Cutting a 12-site piece of the triangular lattice into fragments: lower bounds in the extended Hubbard model

The sites, with one orbital each, lie on a triangular grid:

   1   2
 3   4   5   6
   7       8   9
    10  11  12

The 20 nearest-neighbour bonds are 1–2, 3–4–5–6, 8–9, 10–11–12, 1–3, 1–4, 2–4, 2–5, 3–7, 4–7, 5–8, 6–8, 6–9, 7–10, 8–11, 8–12 and 9–12. The Hamiltonian is H = −t Σ hᵢⱼ + U Σ nᵢ↑nᵢ↓ + V Σ (nᵢ − 1)(nⱼ − 1), where hᵢⱼ = Σσ (c†ᵢσ cⱼσ + h.c.) hops along a bond. Here t = 1, U = 3 and V = 1.5 on the bonds, so energies are in units of t.

We bound E₀, the lowest energy of this finite lattice model with 10 electrons, using interacting pieces of at most six sites.

Bounds are rounded outwards (lower ones down, upper ones up, after a tiny safety margin that can shift even round values). Gaps and percentages come from the printed numbers.

From above, the best determinant found gives −15.303 and a Lanczos vector of spin 0 over 627,264 determinants gives E₀ ≤ −16.000, with a hopping energy of −17.8. For a lower bound, put xᵢ = nᵢ − 1 and qᵢ = xᵢ²/2. Since Σxᵢ = −2, the on-site terms equal 3Σqᵢ − 3, and any multiple μ(Σxᵢ + 2) can be subtracted. If H is cut into pieces, E₀ is at least the sum of their lowest eigenvalues, each taken over all electron numbers N and spins S (Anderson's bound).

Start with the bonds. Each term is shared equally among those of the 20 pieces that contain it. Here μ = −5.4, which leaves a constant of 7.8. Like pieces share a row.

piece | how many | N, S | energy ≥
−h₁₂ + q₁ + q₂ + 1.8(x₁ + x₂) + 1.5x₁x₂ | 6 | 1, 1/2 | −2.301
−h₁₄ + q₁ + 0.6q₄ + 1.8x₁ + 1.08x₄ + 1.5x₁x₄ | 8 | 2, 0 | −2.550
−h₂₅ + q₂ + 0.75q₅ + 1.8x₂ + 1.35x₅ + 1.5x₂x₅ | 2 | 2, 0 | −2.404
−h₄₅ + 0.6q₄ + 0.75q₅ + 1.08x₄ + 1.35x₅ + 1.5x₄x₅ | 2 | 2, 0 | −2.482
−h₇,₁₀ + q₇ + 1.5q₁₀ + 1.8x₇ + 2.7x₁₀ + 1.5x₇x₁₀ | 2 | 1, 1/2 | −2.677

So E₀ ≥ 7.8 − 6×2.301 − 8×2.550 − 2×2.404 − 2×2.482 − 2×2.677 = −41.532. The pieces' ground states disagree: ⟨q₇⟩ is 0.173 in {7, 10} but 0.326 in {4, 7} (the symmetry-averaged trial state has 0.234). Moving a little of a term to the piece where it contributes the higher energy raises the sum.

The next table tunes the shares, then adds a free-electron piece that spans the whole graph (its minimum is −Σ|one-electron levels|), and then lets overlapping pieces trade terms Sᵢ·Sⱼ, xᵢxⱼ and longer hops that cancel in the sum. Each entry has its own tuned μ. A piece that lies inside a larger one is dropped. A linking piece is a bond that those rings miss, with its neighbours if that makes at most six.

pieces | how many | sites in each | equal | tuned | free piece | trades | gap/hopping energy | seconds
bonds | 20 | 2 | −41.38 | −40.32 | −26.88 | −26.88 | 61% | 0.8
stars (a site and its neighbours) | 6 | 3–6 | −19.66 | −17.36 | −17.17 | −16.94 | 5.3% | 5.0
connected triples | 35 | 3 | −29.75 | −24.88 | −19.74 | −19.40 | 19% | 4.6
connected sets of four | 58 | 4 | −27.25 | −19.08 | −18.26 | −18.03 | 11% | 28
fused triangles (joined in pairs where they share a bond) with linking pieces | 8 | 4–5 | −21.11 | −19.14 | −18.22 | −17.91 | 11% | 1.8

For the stars, the three steps remove 63%, 5% and 6% of the equal shares' gap.

Here is a whole certificate on the stars, with the shares from the column “free piece” rounded. Here μ = −1.61, which leaves a constant of 0.22. Copies are images under the symmetry (1↔9, 2↔6, 3↔12, 4↔8, 7↔11). A piece's slack is its mean in the symmetry-averaged trial state less its bound.

piece | copies | N, S | energy ≥ | slack
−0.74h₁₂ − 0.72h₁₃ − 0.87h₁₄ − 0.92h₂₄ − 0.3h₂₅ − 0.86h₃₄ − 0.31h₃₇ − 0.58h₄₅ − 0.6h₄₇ + 3q₁ + 2.75q₂ + 2.76q₃ + 2.87q₄ + 0.87q₅ + 0.98q₇ + 1.4x₁ + 1.32x₂ + 1.35x₃ + 1.76x₄ + 0.71x₅ + 0.83x₇ + 1.5(x₁x₂ + x₁x₃ + x₁x₄) + 1.37x₂x₄ + 1.06x₂x₅ + 1.39x₃x₄ + 1.13x₃x₇ + 1.24x₄x₅ + 1.28x₄x₇ | 2 | 6, 0 | −4.665 | 0.201
−0.19(h₂₅ + h₅₆) − 0.15(h₄₅ + h₅₈) + 0.25(q₂ + q₆) + 0.08(q₄ + q₈) + 1.26q₅ + 0.06(x₂ + x₆) + 0.03(x₄ + x₈) + 0.21x₅ + 0.13(x₂x₄ + x₆x₈) + 0.44(x₂x₅ + x₅x₆) + 0.26(x₄x₅ + x₅x₈) | 1 | 2, 0 | −0.526 | 0.137
−0.03h₃₄ − 0.22h₃₇ − 0.16h₄₇ − 0.19h₇,₁₀ + 0.24q₃ + 0.05q₄ + 1.65q₇ + 0.67q₁₀ + 0.04x₃ + 0.01x₄ + 0.39x₇ + 0.25x₁₀ + 0.11x₃x₄ + 0.37x₃x₇ + 0.22x₄x₇ + 0.93x₇x₁₀ | 2 | 2, 0 | −0.489 | 0.121
−0.17(h₇,₁₀ + h₁₀,₁₁) + 0.37(q₇ + q₁₁) + 1.66q₁₀ + 0.18(x₇ + x₁₁) + 0.57x₁₀ + 0.57(x₇x₁₀ + x₁₀x₁₁) | 1 | 2, 0 | −0.341 | 0.127
−0.26(h₁₂ + h₆₉) − 0.28(h₁₃ + h₉,₁₂) − 0.13(h₁₄ + h₈₉) − 0.08(h₂₄ + h₆₈) − 0.51(h₂₅ + h₅₆) − 0.11(h₃₄ + h₈,₁₂) − 0.47(h₃₇ + h₁₁,₁₂) − 0.27(h₄₅ + h₅₈) − 0.24(h₄₇ + h₈,₁₁) − 0.64(h₇,₁₀ + h₁₀,₁₁) + 0.21(x₁ + x₇ + x₉ + x₁₁) + 0.23(x₂ + x₆) + 0.22(x₃ + x₁₂) − 0.19(x₄ + x₈) − 0.02x₅ + 0.54x₁₀ | 1 | free | −6.263 | 0.310

So E₀ ≥ 0.22 − 2×4.665 − 0.526 − 2×0.489 − 0.341 − 6.263 = −17.218. The slacks of all copies add up to 1.218, which is this certificate's gap, and 33% of that lies in the piece on {1, 2, 3, 4, 5, 7} and its image. The best entry in the table of all the cuts gives −16.94 ≤ E₀ ≤ −16.000.